Ising model on the Cairo pentagonal lattice, with J₁, J₂, J₃ and Y

The infinite Cairo pentagonal lattice has sites (0,0), (4,4) of type A and (1,−3), (−3,−1), (3,1), (−1,3) of type B, repeated with periods (8,0) and (0,8), with metric R² = x² + y². Each site has a spin σ = ±1, and H = Σ J σᵢσⱼ + Σ Y σᵢσⱼσₖσₗ, counting each pair once, with couplings labelled by symmetry class. Y acts on every image of the 4-site cluster (0,0), (3,1), (−1,3), (4,4) (4/3 per site).

class | R² | example | pairs per site
1 | 8 | (5,−1) to (3,1), B–B | 1/3
2 | 10 | (0,0) to (3,1), A–B | 4/3
3 | 20 | (3,1) to (−1,3), B–B | 4/3

Bound the ground-state energy per site, E₀, for (J₁, J₂, J₃, Y) = (4, −1, −1, 1), (4, 1, 1, 1), (3, 2, 2, −1) and (3, −1, −1, −1).

With spatial averages C = ⟨σᵢσⱼ⟩ and U = ⟨σᵢσⱼσₖσₗ⟩, the energy per site is E = (1/3)J₁C₁ + (4/3)J₂C₂ + (4/3)J₃C₃ + (4/3)YU. An inequality that holds in every state of a small cluster can be averaged over all the cluster's symmetry images. That makes it a linear constraint on these moments in any configuration, periodic or not. Below, a, b, c, … are the values on a cluster's sites, in order, and brackets give the classes of their pairs. Each step adds a constraint that the last optimum violates, and minimizes E again. The steps were picked from a wider search, with the final certificate known.

For (4, −1, −1, 1), E = (4/3)C₁ − (4/3)C₂ − (4/3)C₃ + (4/3)U. Term by term, E ≥ −16/3 at the moments (C₁, C₂, C₃, U) = (−1, 1, 1, −1).
On the triangle a (3,1), b (−1,3), c (1,5) [bc in class 1; ab, ac in 3], ⟨(b+c−a)²⟩ = 3 + 2C₁ − 4C₃ ≥ 1, as the sum is odd, so L₁ = 1 + C₁ − 2C₃ ≥ 0. It was −2 at the last optimum; now linear programming gives E ≥ −4 at (−1, 1, 0, −1).
On the right triangle a (0,0), b (3,1), c (−1,3) [ab, ac in 2; bc in 3], (b+c−a)² ≥ 1 gives L₂ = 1 − 2C₂ + C₃ ≥ 0. It was −1; now E ≥ −10/3 at (−1, 1/2, 0, −1).
On a (0,0), b (3,1), c (−1,3), d (4,4), add these lines, whose means follow the arrows:
  −(ac + bd) → −2C₂
  abcd → U
Over 2⁴ states the least sum is −1, so L₃ = 1 − 2C₂ + U ≥ 0. It was −1; now E ≥ −8/3 at (−1, 0, 0, −1).
On a (0,0), b (3,1), c (−1,3), d (4,4), e (1,5), add:
  ce → C₁
  abcd + abde → 2U
Over 2⁵ states the least sum is −1, so L₄ = 1 + C₁ + 2U ≥ 0. It was −2; now E ≥ −2 at (−1, 1/2, 0, 0).
The certificate is E + 2 = (2/3)L₁ + (2/3)L₃ + (1/3)L₄ + (1/3)(1 + C₁), in which no term is negative. From above, a search of periodic cells suggests σ = +1 only at (1,−3), (−3,−1), (0,0), (3,1), (−1,3), with periods (8,8), (8,−8) (12-site cell). Per cell 4 of 4, 4 of 16 and 8 of 16 pairs are antiparallel, which matches the optimum, so E₀ = −2.
Relative to the ordering energy (a uniformly random configuration’s energy minus this one’s), 2, the gap went 167%, 100%, 67%, 33%, 0, and dropping one constraint reopens it to 67% (L₁), 33% (L₃) or 33% (L₄). In this structure (4,12) and (4,4) and their periodic copies can each change at no cost, and no two share a term, so the residual entropy is at least (1/6) ln 2 per site.

For (4, 1, 1, 1), E = (4/3)C₁ + (4/3)C₂ + (4/3)C₃ + (4/3)U. With L₁ to L₄, E ≥ −4 at (−1, −1, −1, 0).
On the sites of L₂, (a+b+c)² ≥ 1 gives L₅ = 1 + 2C₂ + C₃ ≥ 0. It was −2; now E ≥ −8/3 at (−1, 0, −1, 0).
On the sites of L₁, (a+b+c)² ≥ 1 gives L₆ = 1 + C₁ + 2C₃ ≥ 0. It was −2; now E ≥ −2 at (−1, −1/2, 0, 0).
The certificate is E + 2 = (2/3)L₄ + (2/3)L₅ + (1/3)L₆ + (1/3)(1 + C₁). Take σ = +1 only at (5,−1), (0,0), (−5,1), (7,3), (1,5), with periods (8,8), (8,−8) (12-site cell). Per cell 4 of 4, 12 of 16 and 8 of 16 pairs are antiparallel, which matches the optimum, so E₀ = −2.
Relative to the ordering energy, 2, the gap went 100%, 33%, 0, and dropping one constraint reopens it to 67% (L₄), 33% (L₅) or 33% (L₆). For general couplings the multipliers are 2Y/3 on L₄, 2J₂/3 on L₅, (2J₃ − J₂)/3 on L₆ and (J₁ + J₂ − 2J₃ − 2Y)/3 on (1 + C₁). Varying Y alone, the proof holds for 0 ≤ Y ≤ 3/2. Above 3/2 the structure is beaten by σ = +1 only where x − y ≡ 2 mod 4 (6-site cell), with moments (1, 0, −1, −1).

For (3, 2, 2, −1), E = C₁ + (8/3)C₂ + (8/3)C₃ − (4/3)U. With L₁ to L₆, E ≥ −11/3 at (−1, −1/2, 0, 1).
On the sites of L₄, add:
  ce → C₁
  −(abcd + abde) → −2U
Over 2⁵ states the least sum is −1, so L₇ = 1 + C₁ − 2U ≥ 0. It was −2; now E ≥ −3 at (1, 0, −1, 1).
The certificate is E + 3 = (4/3)L₅ + (2/3)L₆ + (1/3)L₇ + (2/3)(1 − U). Take σ = −1 only where x ≡ 0, 1, 7 mod 8 (6-site cell). Per cell 0 of 2, 4 of 8 and 8 of 8 pairs are antiparallel, which matches the optimum, so E₀ = −3.
Relative to the ordering energy, 3, the gap went 22%, 0, and dropping one constraint reopens it to 89% (L₅), 22% (L₆) or 22% (L₇). As C₂ = (1/2)L₅ − (1/4)L₆ + (1/4)L₇ − (1/2)(1 − U), any configuration within ε of E₀ has −(3/4)ε ≤ C₂ ≤ (3/4)ε.

For (3, −1, −1, −1), E = C₁ − (4/3)C₂ − (4/3)C₃ − (4/3)U. With L₁ to L₇, E ≥ −3 at (1, 1, 1, 1).
The certificate is E + 3 = (2/3)L₁ + (1/3)L₇ + (4/3)(1 − C₂) + (2/3)(1 − U). Take σ = +1 everywhere. Per cell 0 of 2, 0 of 8 and 0 of 8 pairs are antiparallel, which matches the optimum, so E₀ = −3.
For general couplings the multipliers are −2J₃/3 on L₁, (J₁ + 2J₃)/3 on L₇, −4J₂/3 on (1 − C₂) and (−2J₁ − 4J₃ − 4Y)/3 on (1 − U). Varying Y alone, the proof holds for Y ≤ −1/2.

The searches whose results were kept took 0.5 s.